A nuclear rotor with a frozen quasiparticle at spin 25/2: bounds from sums of squares

A rigid core with rotational constants a_k = 6, 1, 2 carries a fixed angular momentum j = (0, 0, 11/2). Its energy is Σ a_k (S_k − j_k)², less the constant 60.5. On the 26 states of S = 25/2, with [S_x, S_y] = iS_z,
H = 6 S_x² + S_y² + 2 S_z² − 22 S_z.
Bound the lowest eigenvalue E.

Bounds are rounded outwards (lower ones down, upper ones up). Gaps and percentages come from the printed numbers, unless stated otherwise.

A coherent state along the unit vector n has ⟨S_x²⟩ = 150 n_x² + 6.25, so ⟨H⟩ = 900 n_x² + 150 n_y² + 300 n_z² − 275 n_z + 56.25. At n = (0, 0.4, √0.84), E ≤ 80.3. At the unrounded minimum the curvatures of ⟨H⟩/S are 3.833 and 120.0, so harmonic fluctuations would lower its 80.21 by (√120.0 − √3.833)²/4, to 59.98 (uncertified). With m the projection on the unrounded best n, the states m = 23/2 and 21/2 lie 61.9 and 120 above m = 25/2, and |⟨25/2|H|21/2⟩| ≈ 41.9. Mixing m ≥ 21/2 gives E ≤ 67.05, m ≥ 17/2 gives E ≤ 62.69, m ≥ 9/2 gives E ≤ 59.18 and m ≥ −7/2 gives E ≤ 56.57.

Berezin–Lieb. H is an integral over coherent-state projectors, which resolve the identity, of a function found by S_x → 13.5 n_x and S_x² → 13.5·14 n_x² − 6.75. So E is at least that function's minimum on the sphere. The function is 1134 n_x² + 189 n_y² + 378 n_z² − 297 n_z − 60.75. Adding −189 (n² − 1) and completing squares, E ≥ −60.75 + 189 − 148.5²/189 ≥ 11.5.

Real squares. Adding −1 times the Casimir S_x² + S_y² + S_z² = 168.75 gives H − 168.75 = 5 S_x² + S_z² − 22 S_z. Completing each square, E ≥ 168.75 − 11² ≥ 47.7. Equality would need the sharp values S_x = 0 and S_z = 11, against ΔS_x ΔS_y ≥ |⟨S_z⟩|/2 = 5.5.

Complex squares are positive too, and bring in the commutators:
A = 5.05 S_x + 0.5 iS_y, A†A = 25.5025 S_x² + 0.25 S_y² − 2.525 S_z,
B = 1.05 S_z − 10.75, B†B = 1.1025 S_z² − 22.575 S_z + 115.5625.
With −0.95 times the Casimir,
H − 160.3125 = 5.05 S_x² + 0.05 S_y² + 1.05 S_z² − 22 S_z = A†A/5.05 + B†B/1.05 + r S_y² − 10.75²/1.05,
where r = 0.05 − 0.5²/5.05 ≈ 0.00050 > 0. So E ≥ 160.3125 − 10.75²/1.05 ≥ 50.25.

Diagonalization gives E ≤ 56.4574, which is about 23.8 below the best coherent state's 80.21. Gaps are shares of that 23.8. The ground state's unrounded moments give ⟨A†A/5.05⟩ ≈ 1.3, ⟨B†B/1.05⟩ ≈ 4.9 and ⟨r S_y²⟩ ≈ 0.017. The harmonic estimate is too high by 15%. The best sums of squares of polynomials of degree d in the spin give these bounds, beside the (uncertified) moments of their dual solutions. Each row has its own certificate, which isn't printed, so d = 1 can beat the rounded squares above.
d | operators | E ≥ | gap | ⟨S_x²⟩ | ⟨S_y²⟩ | ⟨S_z²⟩ | ⟨S_z⟩ | time
1 | 4 | 50.3580 | 26% | 0.45 | 60.27 | 108.03 | 10.39 | 10 ms
2 | 9 | 56.4246 | 0.14% | 1.04 | 34.72 | 132.99 | 11.39 | 50 ms
3 | 16 | 56.4573 | 0.00042% | 1.04 | 34.40 | 133.31 | 11.40 | 0.2 s
exact | – | 56.4573 | – | 1.04 | 34.40 | 133.31 | 11.40 | –

For other spins, with the linear terms multiplied by S/12.5, the energy, that scale and each method's gap are below. The row S = 25/2 uses the figures above, and the others unrounded ones.
S | E ≤ | scale | Berezin–Lieb | real squares | d = 1 | d = 2
3 | 8.2 | 4.53 | 316% | 68% | 46% | 0.21%
6 | 19.2 | 10.4 | 233% | 49% | 32% | 0.11%
25/2 | 56.5 | 23.8 | 189% | 37% | 26% | 0.14%
25 | 181.9 | 49.3 | 172% | 32% | 25% | 0.29%
50 | 648.6 | 95.9 | 176% | 36% | 32% | 1.0%